Particular solutions in a convex heptagon

The vertices are A(1, 0), B(4, 0), C(6, 4), D(4, 5), E(3, 5), F(1, 3) and G(0, 1), anticlockwise. Enclose the lowest eigenvalues of the continuum −∇² with hard walls.

Bounds are rounded outwards (lower ones down, upper ones up), and the relative error ε is rounded up.

In polar coordinates about a corner, with θ = 0 on the next side and continuous across the polygon, write [ν] = J_ν(1.03r) sin νθ. If ν is a multiple of 180°/angle, this vanishes on both adjacent sides. The sum u of the terms below solves −∇²u = 1.03²u exactly, and is fitted to be small on the walls. Every fit starts from an accurate finite-element estimate of the level.

corner | angle | terms | r, θ at (3, 2.5) | value there
A | 135° | 0.82[4/3] + 3.07[8/3] − 5.39[4] | 3.202, 51.3° | 1.5581
B | 116.57° | 0.79[1.544] + 1.13[3.088] | 2.693, 48.4° | 0.5324
C | 90° | −0.96[2] − 2.62[4] | 3.354, 53.1° | −0.1494
D | 153.43° | 1.7[1.173] − 0.02[2.346] + 4.65[3.519] | 2.693, 68.2° | 0.0956
E | 135° | 1.5[4/3] − 2.67[8/3] | 2.500, 45.0° | −0.0214
F | 161.57° | 1.29[1.114] + 0.38[2.228] + 1.49[3.342] | 2.062, 102.5° | 0.5275
G | 108.43° | 1.28[1.660] + 7.43[3.320] | 3.354, 71.6° | −1.5492

side | u at its midpoint, corner by corner | proved bound on its size along the side
AB | 0.9392 − 2.2943 − 0.9525 + 0.4148 + 1.8850 = −0.0078 | 0.012
BC | −0.8255 + 0.8663 + 0.9098 − 0.4010 − 0.5630 = −0.0134 | 0.016
CD | 0.0177 + 0.2971 + 0.6042 + 0.4265 − 1.3422 = 0.0033 | 0.014
DE | 1.7445 + 0.2673 − 0.1641 + 0.1567 − 1.9991 = 0.0053 | 0.0073
EF | 0.921 + 0.115 − 1.007 + 0.949 − 0.980 = −0.002 | 0.023
FG | −0.5444 − 0.3996 + 0.3380 + 0.8708 − 0.2665 = −0.0017 | 0.013
GA | −0.1304 + 0.7614 − 0.5669 − 0.5344 + 0.4759 = 0.0056 | 0.0087

On the disc of radius 1.75 about (3, 2.5), the angular mean of u is 0.994 J₀(1.03r), whose square integrates to 0.994²π×1.75²(J₀² + J₁²), with J₀ = 0.339 and J₁ = 0.582 at the rim. So ‖u‖ ≥ 2.07. Then ε = (wall maximum)√area/‖u‖ ≤ 0.023√19.5/2.07 ≤ 0.050, and Moler–Payne puts a level between 1.03²/(1 ± ε), in [1.01, 1.12]. It is λ₁, since finite elements prove λ₂ ≥ 2.09. Longer sums, with the wavenumber refitted, give:

terms | relative error ε | lower | upper | time
24 | 0.0058 | 1.048 | 1.061 | 0.2 s
32 | 0.00013 | 1.05394 | 1.05422 | 0.3 s
40 | 7.9×10⁻⁶ | 1.054073 | 1.054091 | 0.4 s
48 | 1.4×10⁻⁶ | 1.0540803 | 1.0540833 | 0.4 s

With one corner left out and all 40 terms placed at the others, ε is 0.018 without F (ν = 1.114), 0.011 without A (ν = 4/3), 0.011 without D (ν = 1.173), 0.011 without E (ν = 4/3), 0.0093 without B (ν = 1.544), 0.0028 without G (ν = 1.660) and 1.6×10⁻⁵ without C (ν = 2).

Higher levels are enclosed in the same way, and numbered by finite-element bounds on their neighbours.

level | the one before ≤ | the next ≥ | ε, 48 terms | enclosure
2 | 1.06 | 3.12 | 4.8×10⁻⁶ | 2.108542 to 2.108563
3 | 2.11 | 3.62 | 5.1×10⁻⁶ | 3.148762 to 3.148795
4 | 3.15 | 4.61 | 1.1×10⁻⁵ | 3.655193 to 3.655275